Lattice gas on the lattice of A15 chains, with a hard core, V₂ and V₃

The infinite lattice of A15 chains has sites (0,2,−1), (2,−1,0), (2,1,0), (0,2,1), (−1,0,2), (1,0,2), repeated with periods (4,0,0), (0,4,0) and (0,0,4), with metric R² = x² + y² + z². Each site has an occupation n = 0 or 1, and H = Σ V nᵢnⱼ, counting each pair once, with couplings labelled by symmetry class. No two particles may form a pair of class 1.

class | R² | example | pairs per site
1 | 4 | (2,−1,0) to (2,1,0) | 1
2 | 6 | (2,1,0) to (0,2,1) | 4
3 | 14 | (−2,1,0) to (1,0,2) | 8

Bound the least energy per site E₀ at each density θ from 0 to close packing, for (V₂, V₃) = (10, 1), (5, 1) and (20, −7).

With spatial averages θ = ⟨n⟩ and P = ⟨nᵢnⱼ⟩, the energy per site is E = 4V₂P₂ + 8V₃P₃. An inequality that holds in every state of a small cluster can be averaged over all the cluster's symmetry images. That makes it a linear constraint on these moments in any configuration, periodic or not. Below, a, b, c, … are the values on a cluster's sites, in order, and brackets give the classes of their pairs. Coexisting domains of two structures attain the chord between their points (θ, E). Kanamori's method proves a chord to be E₀ by writing E minus the chord as a sum of nonnegative terms.

For (10, 1), E = 40P₂ + 8P₃. A search of periodic cells suggests these structures, with moments (θ, P₂, P₃):
I: the empty lattice; (0, 0, 0); E = 0
II: particles only where z ≡ 3 mod 4 (6-site cell, space group P-4m2); (1/6, 0, 0); E = 0
III: particles only where 3x − 3y + 2z ≡ 0, 3 mod 12 (18-site cell, space group Ama2); (2/9, 0, 1/18); E = 4/9
IV: particles only at (−1,0,−2), (2,−1,0), (0,2,1), (5,0,2), (0,−2,3), (2,1,4), with periods (4,4,4), (4,−4,4), (−4,4,4) (24-site cell, space group I-43d); (1/4, 0, 1/8); E = 1
V: particles only where y − z ≡ 1 mod 4 (6-site cell, space group Ama2); (1/3, 1/12, 1/12); E = 4
VI: particles only where x − y − z ≡ 1 mod 4 (6-site cell, space group R32); (1/2, 1/4, 1/4); E = 12

Chord I–II is exact, as E = 40P₂ + 8P₃ ≥ 0.
On the 6-site cluster a (0,2,−1), b (2,−1,0), c (2,1,0), d (0,2,1), e (−1,0,2), f (1,0,2) [ad, bc, ef excluded; ac, bf, cd, cf, de, df in class 2; ab, ae, af, bd, be, ce in 3], the integer N = a+b+c+d+e+f has ⟨N⟩ = 6θ and ⟨N²⟩ = 6θ + 12P₂ + 12P₃, so (N−1)(N−2) ≥ 0 gives L₁ = 1 − 6θ + 6P₂ + 6P₃ ≥ 0.
Chord II–III is exact, as E − (8θ − 4/3) = (4/3)L₁ + 32P₂ ≥ 0.
On the 5-site cluster a (2,−1,0), b (2,1,0), c (0,2,1), d (1,0,2), e (3,0,2) [ab, de excluded; ad, ae, bc, bd, be, cd in 2; ac, ce in 3], N = a+b+c+d+e has ⟨N⟩ = 5θ and ⟨N²⟩ = 5θ + 12P₂ + 4P₃, so (N−1)(N−2) ≥ 0 gives L₂ = 1 − 5θ + 6P₂ + 2P₃ ≥ 0.
Chord III–IV is exact, as E − (20θ − 4) = 4L₂ + 16P₂ ≥ 0.
On the tetrahedron a (2,−1,0), b (2,1,0), c (1,0,2), d (3,0,2) [ab, cd excluded; ac, ad, bc, bd in 2], N = a+b+c+d has ⟨N⟩ = 4θ and ⟨N²⟩ = 4θ + 8P₂, so (N−1)(N−2) ≥ 0 gives L₃ = 1 − 4θ + 4P₂ ≥ 0.
Chord IV–V is exact, as E − (36θ − 8) = 4L₂ + 4L₃ ≥ 0.
On the tetrahedron a (2,−1,0), b (2,1,0), c (−1,0,2), d (1,0,2) [ab, cd excluded; ad, bd in 2; ac, bc in 3], N = a+b+c+d has ⟨N⟩ = 4θ and ⟨N²⟩ = 4θ + 4P₂ + 4P₃, so (N−1)(N−2) ≥ 0 gives L₄ = 1 − 4θ + 2P₂ + 2P₃ ≥ 0.
Chord V–VI is exact, as E − (48θ − 12) = 8L₃ + 4L₄ ≥ 0.
On (2,−1,0), (2,1,0) [excluded], L₅ = ⟨(1−a)(1−b)⟩ = 1 − 2θ ≥ 0.
Also 1/2 − θ = (1/2)L₅, so VI is close-packed.

So at chemical potential μ the ground state has θ = 1/6 for 0 < μ < 8, θ = 2/9 for 8 < μ < 20, θ = 1/4 for 20 < μ < 36 and θ = 1/3 for 36 < μ < 48. A linear program at fixed θ also bounds E₀, starting from the range that the one-site moment leaves each term alone (Fréchet's inequalities). The table gives its bound at the θ of II, III, IV, V and VI as larger clusters are admitted, and the worst gap there, relative to |E| = 12 of VI.

θ | 1/6 | 2/9 | 1/4 | 1/3 | 1/2 | gap
each term alone (Fréchet) | 0 | 0 | 0 | 0 | 0 | 100%
plus L on ≤ 2 sites | 0 | 0 | 0 | 0 | 0 | 100%
plus L on ≤ 4 sites | 0 | 0 | 0 | 4 | 12 | 8.3%
plus L on ≤ 5 sites | 0 | 4/9 | 1 | 4 | 12 | 0
plus L on ≤ 6 sites | 0 | 4/9 | 1 | 4 | 12 | 0

For (5, 1), E = 20P₂ + 8P₃. The candidates are:
I: θ = 0, E = 0
II: θ = 1/6, E = 0
III: θ = 2/9, E = 4/9
V: θ = 1/3, E = 7/3
VI: θ = 1/2, E = 7

Chord I–II is exact, as E = 20P₂ + 8P₃ ≥ 0.
Chord II–III is exact, as E − (8θ − 4/3) = (4/3)L₁ + 12P₂ ≥ 0.
Chord III–V is exact, as E − (17θ − 10/3) = (1/3)L₁ + 3L₂ ≥ 0.
Chord V–VI is exact, as E − (28θ − 7) = 3L₃ + 4L₄ ≥ 0.
So θ = 1/6 for 0 < μ < 8, θ = 2/9 for 8 < μ < 17 and θ = 1/3 for 17 < μ < 28. At θ = 1/2 the linear program's bound, with Fréchet's inequalities always kept, drops from 7 to 11/2 without L₃ and 17/3 without L₄. No other single L matters there.

For (20, −7), E = 80P₂ − 56P₃. The candidates are:
I: θ = 0, E = 0
IV: θ = 1/4, E = −7
VI: θ = 1/2, E = 6

On (2,−1,0), (2,1,0), (−1,0,2) [ab excluded; ac, bc in 3], (a+b−c)(a+b−c−1) ≥ 0 gives L₆ = θ − 2P₃ ≥ 0.
Chord I–IV is exact, as E + 28θ = 28L₆ + 80P₂ ≥ 0.
Chord IV–VI is exact, as E − (52θ − 20) = 20L₃ + 28L₆ ≥ 0.
So θ = 1/4 for −28 < μ < 52. At θ = 1/4 the linear program's bound drops from −7 to −14 without L₆. No other single L matters there.

The searches whose results were kept took 2 s.